Is there a complete gap above band 2 of a rectangular lattice with plane group p2mg?

An atom in the infinite continuum has H = −∇² + V with

V = 2.5 sin x sin y − 1.5 sin x sin 2y.

The coordinates are the phases bᵢ·r of the cell's reciprocal basis, so ∇² = ∂x² + 0.5∂y², with energies in units of ħ²b₁²/2m. Reciprocal vectors G = (h, j) have integer entries, and |G|² = h² + 0.5j². Bound Δ = min E₃(k) − max E₂(k), over the whole Brillouin zone of the primitive cell.

Bounds are rounded outwards (lower ones down, upper ones up), and squared distances are rounded up. Percentages and bounds on Δ come from the printed numbers, unless marked “before rounding” or “by slope”.

Term by term V ≥ −(2.5×1 + 1.5×1) = −4, and subdividing the cell proves V ≥ v = −3.47. Treated as separate oscillators (uncertified), the wells give Δ ≈ 1.8.

well at (in units of π) | per primitive cell | V | curvatures κ | quanta √(2κ) | lowest level
(1/2, 1.32) | 2 | −3.47 | 3.47, 3.75 | 2.63, 2.74 | −0.79
(1/2, 0.11) | 2 | −0.11 | 0.110, 1.44 | 0.469, 1.70 | 0.97

Symmetry and time reversal leave 1/4 of the zone, a quadrilateral with corners Γ = (0, 0), Y = (0, 1/2), X = (1/2, 0) and S = (1/2, 1/2), where |k|² ≤ 3/8. Plane waves up to a cutoff give upper bounds. On the rest H(k) ≥ d(G) = (|G| − |k|max)² − 3.47. If every d exceeds 0.6, subtracting Σ V|G⟩⟨G|V/(d − 0.6) over them (Schur) gives a lower matrix, whose levels below 0.6 are lower bounds at every k. Where a coarse search puts the edges, the two matrices give:

G² up to | waves | least d | E₂ at Γ | E₃ at Γ
2 | 11 | (√3 − 0.612)² − 3.47 ≈ −2.2 | ≤ −0.76, no lower bound | ≤ 0.44, no lower bound
5.5 | 27 | (√6 − 0.612)² − 3.47 ≈ −0.1 | ≤ −1.02, no lower bound | ≤ 0.27, no lower bound
11 | 51 | (√12 − 0.612)² − 3.47 ≈ 4.7 | [−1.0866, −1.0781] | [0.2440, 0.2516]
22 | 101 | (√24 − 0.612)² − 3.47 ≈ 14.9 | [−1.08113, −1.08111] | [0.24879, 0.24881]

With 101 waves, the symmetry points and corners show that Δ ≤ 0.25 + 1.09 = 1.34:

k | levels for V = 0 | lower bands, roughly | E₂ | E₃
Γ | 0, 1/2 (×2) | −1.2 | [−1.09, −1.08] | [0.24, 0.25]
Y | 1/8 (×2), 9/8 (×6) | −1.2 | [−1.10, −1.09] | [0.31, 0.32]
X | 1/4 (×2), 3/4 (×4) | −1.1 | [−1.13, −1.12] | [0.46, 0.47]
S | 3/8 (×4) | −1.1 | [−1.13, −1.12] | [0.38, 0.39]

In between, use that H(k) − |k|² is affine in k. Cut the domain into six cells and freeze the two lowest states of each centre. Their top Ritz value is at least E₂ and convex in k, so the corners prove E₂ ≤ −1.03:

corners | top Ritz value there
Γ, Y, (1/4, 1/4) | −1.03, −1.04, −1.06
Γ, (1/4, 0), (1/4, 1/4) | −1.04, −1.08, −1.07
(1/4, 0), X, (1/4, 1/4) | −1.08, −1.09, −1.07
(1/4, 1/4), Y, (1/4, 1/2) | −1.07, −1.05, −1.08
(1/4, 1/4), (1/4, 1/2), S | −1.07, −1.08, −1.08
(1/4, 1/4), X, S | −1.06, −1.08, −1.08

For E₃, cut the domain afresh, and in each cell add to the lower matrix a large multiple of the projector on the centre's two lowest states. That has rank two, so the least eigenvalue μ is still at most E₃. For any point c, μ − |k − c|² is concave in k, so its least value at the corners bounds the whole cell. With rounded entries this gives E₃ ≥ 0.23:

corners | μ there | c | squared distance to c | least difference
Γ, (0, 1/4), (1/8, 1/8) | 0.24, 0.27, 0.26 | (0.01, 0.01) | 0.01, 0.03, 0.02 | 0.23
Γ, X, (1/4, 1/4) | 0.24, 0.45, 0.30 | (0.05, 0.05) | 0.01, 0.21, 0.06 | 0.23
(0, 1/4), Y, (1/4, 1/4) | 0.27, 0.30, 0.30 | (0.07, 0.26) | 0.01, 0.04, 0.04 | 0.26
(1/8, 1/8), (0, 1/4), (1/4, 1/4) | 0.26, 0.27, 0.31 | (0.09, 0.16) | 0.01, 0.02, 0.03 | 0.25
(1/4, 1/4), Y, S | 0.30, 0.31, 0.35 | (0.21, 0.5) | 0.04, 0.05, 0.09 | 0.26
(1/4, 1/4), X, S | 0.30, 0.44, 0.35 | (0.31, 0.31) | 0.01, 0.09, 0.06 | 0.29

Conversely, E₂ ≥ −1.081122 at Γ and E₃ ≤ 0.248801 there too, so Δ ≤ 1.329923. The slack is the distance to that, as a share of its size. Now bisect the worst cell repeatedly, each half keeping its parent's bound if that is better. Here the corner values and distances aren't rounded. For comparison, the last column uses only that √(E + 3.47) has slope at most 1 in k, with at least as many cells.

cells | max E₂ ≤ | min E₃ ≥ | Δ ≥ | slack | time | Δ ≥, by slope
2 + 2 | −0.93 | 0.15 | 1.08 | 19% | 16 ms | −1.07
6 + 6 | −1.034 | 0.241 | 1.275 | 4.1% | 59 ms | 0.00
24 + 24 | −1.0755 | 0.2487 | 1.3242 | 0.43% | 0.3 s | 0.66
100 + 24 | −1.081090 | 0.248779 | 1.329869 | 0.0041% | 0.5 s | 1.02

So 1.329869 ≤ Δ ≤ 1.329923, and the gap is complete. Before rounding, the cutoff's uncertainty in the two levels behind the upper bound makes up 30% of this interval. Discarding the cells whose bounds rule them out puts the maximum within 0.067 of Γ and the minimum within 0.02 of Γ, up to symmetry. The oscillator estimate is about 1.4 times the gap.

The same proof at other depths gives:

V scaled by | max E₂ | min E₃ | Δ
0.25 | [0.30, 0.31] | [0.46, 0.47] | [0.15, 0.17]
0.5 | [−0.09, −0.08] | [0.39, 0.40] | [0.47, 0.49]
0.75 | [−0.56, −0.55] | [0.33, 0.34] | [0.88, 0.90]
1 | [−1.081122, −1.081090] | [0.248779, 0.248801] | [1.329869, 1.329923]